The Lipkin–Meshkov–Glick model with 20 fermions: bounds from sums of squares

20 fermions occupy two 20-fold levels a distance 15 apart, in the multiplet of largest quasi-spin. They have the pair-scattering term −(S₊² + S₋²)/2 and a one-body mixing −S_x. On the 21 states of S = 10, with [S_x, S_y] = iS_z,
H = −S_x² + S_y² − S_x + 15 S_z.
Bound the lowest eigenvalue E.

Bounds are rounded outwards (lower ones down, upper ones up). Gaps and percentages come from the printed numbers, unless stated otherwise.

A coherent state along the unit vector n has ⟨S_x²⟩ = 95 n_x² + 5, so ⟨H⟩ = −95 n_x² + 95 n_y² − 10 n_x + 150 n_z. At n = (0.68, 0, −√0.5376), E ≤ −160.70. At the unrounded minimum the curvatures of ⟨H⟩/S are 10.27 and 39.47, so harmonic fluctuations would lower its −160.710 by (√39.47 − √10.27)²/4, to −163.078 (uncertified). With m the projection on the unrounded best n, the states m = 9 and 8 lie 24.9 and 48.3 above m = 10, and |⟨10|H|8⟩| ≈ 10.6. Mixing m ≥ 8 gives E ≤ −162.943, m ≥ 6 gives E ≤ −163.359, m ≥ 2 gives E ≤ −163.602 and m ≥ −6 gives E ≤ −163.678.

Berezin–Lieb. H is an integral over coherent-state projectors, which resolve the identity, of a function found by S_x → 11 n_x and S_x² → 11·11.5 n_x² − 5.5. So E is at least that function's minimum on the sphere. The function is −126.5 n_x² + 126.5 n_y² − 11 n_x + 165 n_z. Adding 133.4575 (n² − 1) and completing squares, E ≥ −133.4575 − 5.5²/6.9575 − 82.5²/133.4575 ≥ −188.81.

Real squares. Adding 1.06 times the Casimir S_x² + S_y² + S_z² = 110 gives H + 116.6 = 0.06 S_x² + 2.06 S_y² + 1.06 S_z² − S_x + 15 S_z. Completing each square, E ≥ −116.6 − 0.5²/0.06 − 7.5²/1.06 ≥ −173.84. Equality would need the sharp values S_x ≈ 8.33, S_y = 0 and S_z ≈ −7.08, against ΔS_y ΔS_z ≥ |⟨S_x⟩|/2 ≈ 4.165.

Complex squares are positive too, and bring in the commutators:
A = 0.005 S_x − 0.07 iS_y, A†A = 0.000025 S_x² + 0.0049 S_y² + 0.00035 S_z,
B = 1.005 S_z − iS_y + 7.465, B†B = S_y² + 1.010025 S_z² − 1.005 S_x + 15.00465 S_z + 55.726225.
With 1.005 times the Casimir,
H + 110.55 = 0.005 S_x² + 2.005 S_y² + 1.005 S_z² − S_x + 15 S_z = A†A/0.005 + B†B/1.005 + r S_y² − 7.465²/1.005,
where r = 2.005 − 0.07²/0.005 − 1²/1.005 ≈ 0.030 > 0. So E ≥ −110.55 − 7.465²/1.005 ≥ −166.00.

Diagonalization gives E ≤ −163.67918, which is about 2.97 below the best coherent state's −160.710. Gaps are shares of that 2.97. The ground state's unrounded moments give ⟨A†A/0.005⟩ ≈ 1.7, ⟨B†B/1.005⟩ ≈ 0.57 and ⟨r S_y²⟩ ≈ 0.062. The harmonic estimate is too high by 20%. The best sums of squares of polynomials of degree d in the spin give these bounds, beside the (uncertified) moments of their dual solutions. Each row has its own certificate, which isn't printed, so d = 1 can beat the rounded squares above.
d | operators | E ≥ | gap | ⟨S_x²⟩ | ⟨S_y²⟩ | ⟨S_z²⟩ | ⟨S_x⟩ | ⟨S_z⟩ | time
1 | 4 | −165.98966 | 78% | 54.30 | 0.26 | 55.44 | 0.51 | −7.43 | 20 ms
2 | 9 | −163.68696 | 0.26% | 43.70 | 2.05 | 64.25 | 5.86 | −7.75 | 50 ms
3 | 16 | −163.67921 | 0.0010% | 43.64 | 2.06 | 64.30 | 5.87 | −7.75 | 0.1 s
exact | – | −163.67919 | – | 43.64 | 2.06 | 64.30 | 5.87 | −7.75 | –

For other spins, with the linear terms multiplied by S/10, the energy, that scale and each method's gap are below. The row S = 10 uses the figures above, and the others unrounded ones.
S | E ≤ | scale | Berezin–Lieb | real squares | d = 1 | d = 2
5/2 | −10.73 | 1.05 | 680% | 202% | 120% | 0.037%
5 | −41.54 | 1.91 | 676% | 239% | 113% | 0.10%
10 | −163.67 | 2.97 | 846% | 342% | 78% | 0.26%
20 | −652.71 | 5.13 | 965% | 414% | 0.37% | 0.011%
40 | −2609.87 | 9.68 | 1012% | 446% | 0.27% | ≤0.01%